Sums of squares for a spin-½ chain of period two with XXZ, XYY, ZZ and X terms

Each cell n ∈ ℤ has two spins ½, with Pauli matrices (Xₙ, Yₙ, Zₙ) and (X′ₙ, Y′ₙ, Z′ₙ), and

H = Σₙ [−X′ₙXₙ₊₁Z′ₙ₊₁ + 0.5 XₙY′ₙYₙ₊₁ + 2 ZₙZ′ₙ + X′ₙ].

Bound the ground-state energy per cell, e, by writing H as a constant plus squares.

Bounds are rounded outwards (lower ones down, upper ones up), but values after ≈ are rounded to the nearest. Gaps come from the printed numbers.

Term by term, e ≥ −4.5. Anticommuting terms do better, with a term shared among its translates where that helps: (−X′₁X₂Z′₂ + 2Z₂Z′₂ + X′₂)² = 6 and (0.25X₁Y′₁Y₂ + 0.25X₂Y′₂Y₃)² = 0.125, so e ≥ −√6 − √0.125 ≥ −2.804.

A square A†A has a nonnegative mean, and a Pauli string's lies in [−1, 1]. Write ≃ for equality once summed over translates.
A = 3 + 2Z₂Z′₂ + 2X₁Y′₁Y₂ has A†A = 17 + 12Z₂Z′₂ + 12X₁Y′₁Y₂ ≃ 17 + 12Z₁Z′₁ + 12X₁Y′₁Y₂.
B = 4 + 2X′₂ + 3Z₂Z′₂ − 2X′₁X₂Z′₂ has B†B = 33 + 16X′₂ + 24Z₂Z′₂ − 16X′₁X₂Z′₂ ≃ 33 + 16X′₁ + 24Z₁Z′₁ − 16X′₁X₂Z′₂.
The summand of H is then ≃ (1/24) A†A + (1/16) B†B − 133/48, so e ≥ −133/48 ≈ −2.7708.

A better choice:
C = 7 + 2iY₂ + 3iZ₁Y′₁ + 7Z₁Z′₁ + 5iX′₁Y₂ − 2X₂Z′₂ − 6X′₁X₂Z′₂ has C†C = 176 + 86X′₁ + 98Z₁Z′₁ − 28X₂Z′₂ + 68Z₂Z′₂ − 58Z₁Y′₁Y₂ − 84X′₁X₂Z′₂ + 44X′₁Z₂Z′₂ + 8Z₁Z′₁X₂Z′₂ ≃ 176 + 86X′₁ − 28X₁Z′₁ + 166Z₁Z′₁ − 58Z₁Y′₁Y₂ − 84X′₁X₂Z′₂ + 44X′₁Z₂Z′₂ + 8Z₁Z′₁X₂Z′₂.
D = 11 − 6iY₂ + 5X′₂ + 4iY₁X′₁ − iZ₁Y′₁ + 4X₂Z′₂ + 6Z₂Z′₂ − 4X′₁X₂Z′₂ + 4X₂Y′₂Y₃ has D†D = 283 − 32X′₁ + 110X′₂ + 8X₁Z′₁ + 16X₂Z′₂ + 180Z₂Z′₂ − 48Y₁X′₁Y₂ + 12Z₁Y′₁Y₂ − 88X′₁X₂Z′₂ − 48X′₁Z₂Z′₂ + 88X₂Y′₂Y₃ + 48Y₂X′₂Y₃ + 48Z₂Y′₂Y₃ − 8Z₁Z′₁X₂Z′₂ ≃ 283 + 78X′₁ + 24X₁Z′₁ + 180Z₁Z′₁ + 88X₁Y′₁Y₂ + 60Z₁Y′₁Y₂ − 88X′₁X₂Z′₂ − 48X′₁Z₂Z′₂ − 8Z₁Z′₁X₂Z′₂.
The summand of H is then ≃ 0.00589 C†C + 0.00568 D†D − 2.64408 + 0.05042 X′₁ + 0.0286 X₁Z′₁ − 0.00014 Z₁Z′₁ + 0.00016 X₁Y′₁Y₂ + 0.00082 Z₁Y′₁Y₂ − 0.0054 X′₁X₂Z′₂ + 0.01348 X′₁Z₂Z′₂ − 0.00168 Z₁Z′₁X₂Z′₂, so e ≥ −2.74478, after subtracting the sizes of the leftover strings.

Matrix-product states of bond dimension χ give e ≤ −2.443 (χ = 2), −2.5963 (χ = 4) and −2.59801 (χ = 8 to 32). From its unrounded means, the best has ⟨C†C⟩ = 4.9 and ⟨D†D⟩ = 8.0. With their weights these contribute 0.029 + 0.045 = 0.074 to its excess of about 0.147 over −2.74478, and the leftover strings the rest. The best product state found has −2.28542, which puts the correlation energy at about 0.31259. Gaps to −2.59801 below are fractions of that.

A semidefinite program finds the best squares built from all strings, of limited length, in a window of sites (ordered 1, 1′, 2, …), with leftover terms of H bounded by their size:

most factors | most sites spanned | window | strings | e ≥ | gap | time
1 | 1 | 4 | 13 | −3.737 | 364% | 0.02 s
1 | 1 | 12 | 37 | −3.737 | 364% | 0.02 s
2 | 2 | 4 | 40 | −2.719 | 39% | 0.03 s
2 | 2 | 10 | 112 | −2.635 | 12% | 0.07 s
2 | 3 | 6 | 100 | −2.616 | 5.8% | 0.05 s
3 | 3 | 4 | 112 | −2.719 | 39% | 0.05 s
3 | 3 | 6 | 208 | −2.5997 | 0.54% | 0.1 s
2 | 3 | 10 | 184 | −2.612 | 4.5% | 0.09 s
3 | 3 | 8 | 304 | −2.59883 | 0.26% | 0.3 s
3 | 3 | 12 | 496 | −2.59815 | 0.045% | 0.8 s
3 | 4 | 6 | 397 | −2.59877 | 0.24% | 0.6 s
4 | 4 | 6 | 640 | −2.59877 | 0.24% | 2 s
4 | 4 | 8 | 1024 | −2.59858 | 0.18% | 6 s

So −2.59815 ≤ e ≤ −2.59801. The lower bound comes from the row (3, 3, 12), by a separate certificate that is not printed. The row (3, 3, 12) falls from −2.59815 to −2.5991 when the squares may not use XₙZ′ₙ anywhere, −2.59877 without ZₙY′ₙ, −2.59854 without Yₙ, −2.59853 without X′ₙ, −2.59825 without XₙY′ₙ, −2.59825 without ZₙZ′ₙ, −2.59819 without YₙX′ₙ and −2.59817 without the identity. Other strings, which it uses no more than these, were not tested.

uncertified mean | best row's optimum | trial state
X′ₙXₙ₊₁Z′ₙ₊₁ | 0.267 | 0.267
XₙY′ₙYₙ₊₁ | −0.495 | −0.495
ZₙZ′ₙ | −0.779 | −0.779
X′ₙ | −0.526 | −0.526
XₙZ′ₙ | −0.211 | −0.211
ZₙY′ₙYₙ₊₁ | −0.019 | −0.018
X′ₙZₙ₊₁Z′ₙ₊₁ | 0.413 | 0.413
ZₙZ′ₙXₙ₊₁Z′ₙ₊₁ | 0.089 | 0.089